How small can Pt²⁰⁺ be?

The platinum ion Pt²⁰⁺ has 58 electrons and a fixed nucleus, with H = Σᵢ(−½∇ᵢ² − 78/rᵢ) + W (continuum, nonrelativistic, atomic units), where W sums 1/rᵢⱼ over 1653 pairs. What do bounds on energies prove about ⟨Σrᵢ⟩, ⟨Σrᵢ²⟩ and ⟨Σ1/rᵢ²⟩ in an exact ground state, of energy E?

Bounds are rounded outwards (lower ones down, upper ones up), as are the two percentages that pin ⟨Σ1/rᵢ²⟩. The gap and percentages come from the printed numbers.

The Hartree–Fock determinant [Kr] 4d¹⁰ 4f¹² ³H gives E ≤ −17179. So for an observable A and any number t, a lower bound L on H + tA gives, in the ground state, t⟨A⟩ ≥ L − E ≥ L + 17179. Smearing the 58 electrons to Gaussians of width s lowers their repulsion, and their difference from a screening charge (charges q shaped like exp(−r²/a²)) has a positive Coulomb energy. Dropping that square gives Onsager's inequality W ≥ Σᵢu(rᵢ) − D, with u(r) = maxₛ[Σq erf(r/√(a² + s²))/r − 1/(√(2π)s)] and D = ΣΣqq′/√(π(a² + a′²)). That leaves independent electrons, whose lowest levels we add up. At t = 0, (q, a) = (1.7, 0.019), (6, 0.054), (16, 0.14), (33.9, 0.38) gives D ≤ 5683.03 (the unrounded sum of self-energies near 60.7, 266, 729, 1206 and cross terms near 201, 217, 171, 722, 598, 1511). At a few radii, with one term for each Gaussian and the smeared electron's self-energy last, adding the terms as rounded:

r | best s | u(r) | screened charge 78 − ru
0.01 | 0.013 | 78 + 121 + 128 + 101 − 31 = 397 | 74.0
0.02 | 0.015 | 64 + 116 + 127 + 100 − 27 = 380 | 70.4
0.05 | 0.025 | 33.2 + 91.8 + 121.9 + 99.9 − 16.0 = 330.8 | 61.5
0.1 | 0.039 | 17.0 + 58.0 + 107.1 + 97.9 − 10.2 = 269.8 | 51.0
0.2 | 0.065 | 8.5 + 30.0 + 74.6 + 91.0 − 6.1 = 198.0 | 38.4
0.5 | 0.15 | 3.40 + 12.00 + 31.98 + 62.14 − 2.66 = 106.86 | 24.6
1 | 0.37 | 1.70 + 6.00 + 15.99 + 33.64 − 1.08 = 56.25 | 21.8

Lower bounds on the filled levels of −½∇² − 78/r + u are 1s² −2660.34, 2s² −463.51, 2p⁶ −447.80, 3s² −124.14, 3p⁶ −116.46, 3d¹⁰ −101.79, 4s² −41.20, 4p⁶ −37.79, 4d¹⁰ −31.41, 4f¹² −22.74, so E ≥ −11795.56 − 5683.03 ≥ −17479. That gap, 300 or 1.7% of the upper bound's size, gets divided by t, so t can't be small, while a large t distorts the atom.

The virial theorem puts the kinetic energy at T ≤ 17479. Hardy's inequality gives ⟨Σ1/rᵢ²⟩ ≤ 8T ≤ 139832. Filling oscillator shells, 2 × 1.5 + 6 × 2.5 + 12 × 3.5 + 20 × 4.5 + 18 × 5.5 = 249, gives ⟨Σrᵢ²⟩ ≥ 249²/2T ≥ 1.77. Filling hydrogenic ones gives ⟨Σ1/rᵢ⟩ ≤ 2√((2/2 + 8/8 + 18/18 + 30/32)T) ≤ 525, so ⟨Σrᵢ⟩ ≥ 58²/525 ≥ 6.4. Adding tA to the one-electron potential, and refitting the screening, gives, around the best t:

A | t | L | ⟨A⟩
Σ1/rᵢ² | −0.015 | −17992 | ≤ 54200
Σ1/rᵢ² | −0.03 | −18586 | ≤ 46900
Σ1/rᵢ² | −0.07 | −20828 | ≤ 52129
Σ1/rᵢ² | 0.03 | −16624 | ≥ 18500
Σ1/rᵢ² | 0.07 | −15725 | ≥ 20771
Σ1/rᵢ² | 0.15 | −14403 | ≥ 18506
Σrᵢ | 100 | −15932 | ≥ 12.4
Σrᵢ | 200 | −14558 | ≥ 13.1
Σrᵢ | 500 | −10906 | ≥ 12.5
Σrᵢ² | 150 | −16636 | ≥ 3.62
Σrᵢ² | 300 | −15985 | ≥ 3.98
Σrᵢ² | 700 | −14580 | ≥ 3.71

With the term 300r², (q, a) = (1.6, 0.018), (4.7, 0.05), (12, 0.11), (39.8, 0.27) gives D ≤ 6859.19 and, per electron, the lower bounds 1s² −2623.08, 2s² −427.74, 2p⁶ −411.82, 3s² −86.82, 3p⁶ −79.51, 3d¹⁰ −65.64, 4s² 18.29, 4p⁶ 21.01, 4d¹⁰ 25.28, 4f¹² 28.22, so H + tA ≥ −9125.58 − 6859.19 ≥ −15985. Hence ⟨Σrᵢ²⟩ ≥ (−15985 + 17179)/300 ≥ 3.98.

With the term 200r, (q, a) = (1.5, 0.018), (5.5, 0.05), (12.7, 0.12), (38.1, 0.27) gives D ≤ 6878.21 and, per electron, the lower bounds 1s² −2617.21, 2s² −412.61, 2p⁶ −398.35, 3s² −60.24, 3p⁶ −53.72, 3d¹⁰ −41.75, 4s² 46.92, 4p⁶ 49.60, 4d¹⁰ 54.02, 4f¹² 58.29, so H + tA ≥ −7678.92 − 6878.21 ≥ −14558. Hence ⟨Σrᵢ⟩ ≥ (−14558 + 17179)/200 ≥ 13.1.

The term −0.03/r² lowers the effective l of s states to √(¼ − 0.06) − ½ = −0.064. Then (q, a) = (1.7, 0.017), (6.1, 0.052), (16.3, 0.14), (33.6, 0.38) gives D ≤ 5780.94 and, per electron, the lower bounds 1s² −3077.19, 2s² −505.50, 2p⁶ −457.46, 3s² −132.98, 3p⁶ −118.08, 3d¹⁰ −102.01, 4s² −43.38, 4p⁶ −38.09, 4d¹⁰ −31.35, 4f¹² −22.55, so H + tA ≥ −12804.08 − 5780.94 ≥ −18586. Hence ⟨Σ1/rᵢ²⟩ ≤ (−18586 + 17179)/(−0.03) ≤ 46900.

For comparison, per electron in the determinant's (not canonical) orbitals:

subshell | ⟨1/r²⟩ | ⟨r⟩ | ⟨r²⟩
1s | 12026 | 0.0194 | 0.000503
2s | 1344 | 0.0817 | 0.00783
2p | 449 | 0.0691 | 0.00578
3s | 305 | 0.206 | 0.0484
3p | 102 | 0.197 | 0.0446
3d | 59.3 | 0.172 | 0.0344
4s | 78.4 | 0.449 | 0.227
4p | 25.9 | 0.453 | 0.232
4d | 14.2 | 0.457 | 0.239
4f | 8.17 | 0.459 | 0.247
sum over all 58 | 31801 | 17.6 | 7.96

So ⟨Σ1/rᵢ²⟩, of which 1s supplies 76%, is pinned between 65% and 148% of the determinant's value. The bound on ⟨Σrᵢ⟩ reaches 74% (from T alone, 36%), and that on ⟨Σrᵢ²⟩, of which 4f supplies 37%, reaches 50% (from T alone, 22%). Neither gets an upper bound, since for t < 0 the energy is unbounded below.